Low levels of a Cornell potential with a Gaussian contact term for bottomonium, bounded by tangent power laws

In the continuum in three dimensions, H = −0.2∇² + V(r), in GeV and GeV⁻¹, for two quarks of mass 5, with V(r) = −0.5/r + 0.18r − 0.6e^(−r²). A level (n,ℓ) has n radial nodes and angular momentum ℓ. Bound (0,0), (0,1), (0,2), (1,1), (0,3), (1,2), (2,1), (1,3) and (3,0), with errors relative to each level's kinetic energy.

Bounds are rounded outwards (lower ones down, upper ones up). Errors and gaps come from the printed numbers.

Here V′ = 0.5/r² + 0.18 + 1.2r e^(−r²) is positive, and V″ = (1.2 − 2.4r²)e^(−r²) − 1/r³. If V is a convex function of h(r), each tangent c + a h lies below V and bounds every level from below, by min–max. Concavity gives upper bounds. Any contact radius t is valid. The tables round the best t, and give the tangent's a and c, the level in the potential a h, and the bound that results. Errors are measured from the middle of the node count's intervals, in the last table.

For h = −1/r, rV″ + 2V′ = 0.36 − 1.2r(2r² − 3)e^(−r²) is positive, so V is convex in h. Then a = 0.5 + 0.18t² + 1.2t³e^(−t²) and c = 0.36t + 0.6(2t² − 1)e^(−t²). The Coulomb levels give E ≥ c − 1.25a²/N², with N = n + ℓ + 1. This is best where t³V′ = 0.5t + 0.18t³ + 1.2t⁴e^(−t²) equals 0.4N².
level | N | t | a | c | level of a h | lower | error
(0,0) | 1 | 0.56 | 0.71046 | 0.0381 | −0.6309 | −0.593 | 23%
(0,1) | 2 | 1.26 | 1.2765 | 0.7204 | −0.5092 | 0.211 | 11%
(0,2) | 3 | 2.3 | 1.5258 | 0.8570 | −0.3233 | 0.533 | 11%
(1,1) | 3 | 2.3 | 1.5258 | 0.8570 | −0.3233 | 0.533 | 28%
(0,3) | 4 | 3 | 2.124 | 1.0813 | −0.3525 | 0.728 | 13%
(1,2) | 4 | 3 | 2.124 | 1.0813 | −0.3525 | 0.728 | 30%
(2,1) | 4 | 3 | 2.124 | 1.0813 | −0.3525 | 0.728 | 45%
(1,3) | 5 | 3.6 | 2.833 | 1.2960 | −0.4013 | 0.894 | 31%
(3,0) | 4 | 3 | 2.124 | 1.0813 | −0.3525 | 0.728 | 58%

For h = r², rV″ − V′ = −1.5/r² − 0.18 − 2.4r³e^(−r²) is negative, so V is concave in h. Then a = 0.25/t³ + 0.09/t + 0.6e^(−t²) and c = 0.03(3t² − 25)/t − 0.6(1 + t²)e^(−t²). The oscillator gives E ≤ c + M√(0.2a), with M = 4n + 2ℓ + 3. This is best where t³V′ = 0.5t + 0.18t³ + 1.2t⁴e^(−t²) equals 0.1M².
level | M | t | a | c | level of a h | upper | error
(0,0) | 3 | 0.88 | 0.74571 | −1.2639 | 1.1586 | −0.105 | 50%
(0,1) | 5 | 1.84 | 0.10936 | −0.3311 | 0.7395 | 0.409 | 33%
(0,2) | 7 | 2.7 | 0.04644 | −0.0382 | 0.6746 | 0.637 | 17%
(1,1) | 9 | 3.3 | 0.03424 | 0.0696 | 0.7448 | 0.815 | 40%
(0,3) | 9 | 3.3 | 0.03424 | 0.0696 | 0.7448 | 0.815 | 9.9%
(1,2) | 11 | 3.8 | 0.02824 | 0.1446 | 0.8267 | 0.972 | 25%
(2,1) | 13 | 4.3 | 0.024075 | 0.2126 | 0.9021 | 1.115 | 37%
(1,3) | 13 | 4.3 | 0.024075 | 0.2126 | 0.9021 | 1.115 | 18%
(3,0) | 15 | 4.8 | 0.021011 | 0.2757 | 0.9724 | 1.249 | 44%

For h = r, V″ = (1.2 − 2.4r²)e^(−r²) − 1/r³ is negative, so V is concave in h. Then a = 0.5/t² + 0.18 + 1.2t e^(−t²) and c = −1/t − 0.6(1 + 2t²)e^(−t²). By scaling, E ≤ c + 0.2ε(5a)^(2/3), where ε is a node-count bound for −∇² + r.
level | ε | t | a | c | level of a h | upper | error
(0,0) | 2.3382 | 0.8 | 1.4675 | −1.9713 | 1.7658 | −0.205 | 35%
(0,1) | 3.3613 | 1.67 | 0.48251 | −0.8415 | 1.2093 | 0.368 | 24%
(0,2) | 4.2482 | 2.6 | 0.257581 | −0.3947 | 1.0058 | 0.612 | 10%
(1,1) | 4.8845 | 3.1 | 0.23228 | −0.3234 | 1.0794 | 0.756 | 26%
(0,3) | 5.051 | 3.2 | 0.22897 | −0.3130 | 1.1055 | 0.793 | 4.1%
(1,2) | 5.6298 | 3.6 | 0.21859 | −0.2778 | 1.1947 | 0.917 | 12%
(2,1) | 6.2077 | 4.1 | 0.20974 | −0.2439 | 1.2815 | 1.038 | 20%
(1,3) | 6.3322 | 4.2 | 0.20834 | −0.2381 | 1.3014 | 1.064 | 6.6%
(3,0) | 6.7868 | 4.5 | 0.20469 | −0.2222 | 1.3785 | 1.157 | 26%

A validated node count gives the true levels. They are shown with the gap between the best bounds above, the uncertified kinetic energy and mean radius, and the local power 1 + rV″/V′ there:
level | E between | envelope gap | ⟨T⟩ | ⟨r⟩ | power
(0,0) | −0.4401 and −0.4400 | 58% | 0.672 | 0.776 | −0.16
(0,1) | 0.2608 and 0.2609 | 35% | 0.451 | 1.61 | −0.91
(0,2) | 0.5735 and 0.5736 | 21% | 0.377 | 2.47 | 0.11
(1,1) | 0.6483 and 0.6484 | 53% | 0.419 | 2.88 | 0.44
(0,3) | 0.7771 and 0.7772 | 17% | 0.382 | 3.17 | 0.55
(1,2) | 0.8619 and 0.8620 | 43% | 0.441 | 3.49 | 0.63
(2,1) | 0.9414 and 0.9415 | 66% | 0.472 | 3.88 | 0.69
(1,3) | 1.0339 and 1.0340 | 37% | 0.456 | 4.07 | 0.71
(3,0) | 1.0238 and 1.0239 | 84% | 0.508 | 4.23 | 0.73

Of the eight steps between these levels in order of energy, the envelopes prove (0,0) < (0,1) and (0,1) < (0,2). Convexity in −1/r itself (Baumgartner–Grosse–Martin) puts (1,1) above (0,2), (1,2) above (0,3), (2,1) above (1,2) and (3,0) above (2,1), in fact by 0.075, 0.085, 0.080 and 0.082. Concavity in r² puts (1,1) below (0,3) and (2,1) below (1,3), in fact by 0.13 and 0.093.